Casimir bounds for V₆ as a fan of 4 triangles

All 6 sites are V⁴⁺ (s = 1/2). H = Σ J Sᵢ·Sⱼ over 9 bonds (model values, cm⁻¹):
J = 200 on 1–2, 1–6, 2–3, 4–5
J = 60 on 4–6, 5–6
J = 40 on 2–6, 3–6
J = 20 on 3–4
Bound E₀, the lowest of its 64 energies, by splitting H into solvable pieces.

Bounds are rounded outwards (lower ones down, upper ones up). Gaps, the slack and its shares come from the printed numbers.

If H is a sum of pieces, E₀ is at least the sum of their lowest eigenvalues. S(A) sums the spins on the sites A, so S(A)² = Σ s(s+1) + 2Σ Sᵢ·Sⱼ. Two such spins of sizes a and b, coupled to c (written a ⊗ b → c), have S(A)·S(B) = [c(c+1) − a(a+1) − b(b+1)]/2.

Minimizing each bond, E₀ ≥ −4×200×(1/2)×(1/2 + 1) − 2×40×(1/2)×(1/2 + 1) − 20×(1/2)×(1/2 + 1) − 2×60×(1/2)×(1/2 + 1) = −765. That would need S₆·S(1…5) = −5×0.75 = −3.75, below its minimum −1.75.

A star is a site with some of its neighbours. A linear program shares the couplings among stars:
  40 S₂·S(1,3,6) ≥ −40×(1/2)×(3/2 + 1) = −50
  20 S₄·S(3,5,6) ≥ −20×(1/2)×(3/2 + 1) = −25
  40 S₆·S(1,3,4) ≥ −40×(1/2)×(3/2 + 1) = −50
  160 S₁·S(2,6) ≥ −160×(1/2)×(1 + 1) = −160
  60 S₅·S(4,6) ≥ −60×(1/2)×(1 + 1) = −60
  160 S₂·S₃ ≥ −160×(1/2)×(1/2 + 1) = −120
  120 S₄·S₅ ≥ −120×(1/2)×(1/2 + 1) = −90
Pairs in several pieces get their full J: 160 + 40 = 200 on 1–2, 1–6, 2–3; 120 + 60 + 20 = 200 on 4–5; 40 + 20 = 60 on 4–6. So E₀ ≥ −50 − 25 − 50 − 160 − 60 − 120 − 90 = −555. No weights do better: ⟨Sᵢ·Sⱼ⟩ = −0.25 on 1–2, 2–6, 3–4, 3–6, 4–6, 5–6; −0.75 on 1–6, 2–3, 4–5 obeys all such inequalities at this energy. But it makes S(1,2,6)² = 2.25 + 2×(−2×0.25 − 0.75) = −0.25, below its minimum 0.75.

Adding triangles:
  200 S₁·S(2,6) ≥ −200×(1/2)×(1 + 1) = −200
  20 S(2,3,6)² ≥ 20×(1/2)×(3/2) = 15
  20 S₄·S(3,5) ≥ −20×(1/2)×(1 + 1) = −20
  30 S(4,5,6)² ≥ 30×(1/2)×(3/2) = 22.5
  160 S₂·S₃ ≥ −160×(1/2)×(1/2 + 1) = −120
  120 S₄·S₅ ≥ −120×(1/2)×(1/2 + 1) = −90
Pairs in several pieces get their full J: 160 + 40 = 200 on 2–3; 120 + 60 + 20 = 200 on 4–5. Subtract the squares' s(s+1) terms, 150×0.75 = 112.5. So E₀ ≥ −200 + 15 − 20 + 22.5 − 120 − 90 − 112.5 = −505. Bicliques such as S(1,3)·S(2,6) gain nothing.

Any state's mean energy bounds E₀ from above. A collinear state with 2, 4, 6 down frustrates 2–6, 4–6 and gives −4×50 − 15 − 10 − 5 + 10 + 15 = −205. In a coupled state Sᵢ acts as gᵢS(A) (projection theorem), with g = 1 at first. Joining A to B adds the energy K times the product S(A)·S(B), where K = Σ J gᵢgⱼ over the bonds between them:
  Align S(1,3) to 1: g = 1/2.
  Align S(2,6) to 1: g = 1/2, inner bonds 40×0.25 = 10.
  S₄ with S₅, 1/2 ⊗ 1/2 → 0: product (0 − 0.75 − 0.75)/2 = −0.75, K = 200, energy −150.
  S(1,3) with S(2,6), 1 ⊗ 1 → 0: product (0 − 2 − 2)/2 = −2, K = 3×200×(1/2)×(1/2) + 40×(1/2)×(1/2) = 160, energy −320.
So E₀ ≤ 10 − 150 − 320 = −460, with S = 0.

method | certified E₀ | relative gap to −476.425
9 bonds | ≥ −765.00 | 61%
+ 40 stars | ≥ −555.00 | 16%
+ 4 triangles | ≥ −505.00 | 6.0%
+ 3 bicliques | ≥ −505.00 | 6.0%
+ mixtures of S(A)², S(B)², S(A)·S(B) (<0.1 s) | ≥ −505.00 | 6.0%
SDP, ⟨O†O⟩ ≥ 0 for O linear in the spins (15 moments, <0.1 s) | ≥ −615.01 | 29%
SDP, O quadratic (60 moments, <0.1 s) | ≥ −476.426 | <0.001%
collinear | ≤ −205.00 | 57%
coupled | ≤ −460.00 | 3.4%
diagonalization (blocks ≤ 9, <0.1 s) | −476.426 to −476.425 | 0

Uncertified ⟨Sᵢ·Sⱼ⟩ in the ground state (coupled state in brackets): −0.282 (−0.500) on 1–2, −0.666 (−0.500) on 1–6, −0.665 (−0.500) on 2–3, 0.198 (0.250) on 2–6, −0.022 (0.000) on 3–4, −0.282 (−0.500) on 3–6, −0.749 (−0.750) on 4–5, 0.012 (0.000) on 4–6, −0.013 (0.000) on 5–6. The last split's slack, −476.425 + 505 = 28.575, divides among its pieces by how far their means in that state (from unrounded correlations) exceed their minima:
piece | mean | minimum | share
160 S₂·S₃ | −106.5 | −120 | 47%
200 S₁·S(2,6) | −189.6 | −200 | 36%
20 S₄·S(3,5) | −15.4 | −20 | 16%
120 S₄·S₅ | −89.92 | −90 | <0.5%
20 S(2,3,6)² | 15.03 | 15 | <0.5%
30 S(4,5,6)² | 22.52 | 22.5 | <0.5%
Rounding makes the shares total 99%.

Diagonalization finds S = 0 for the ground state. It puts other total spins, led by 1, above −331.27, so at least 145.155 cm⁻¹ higher.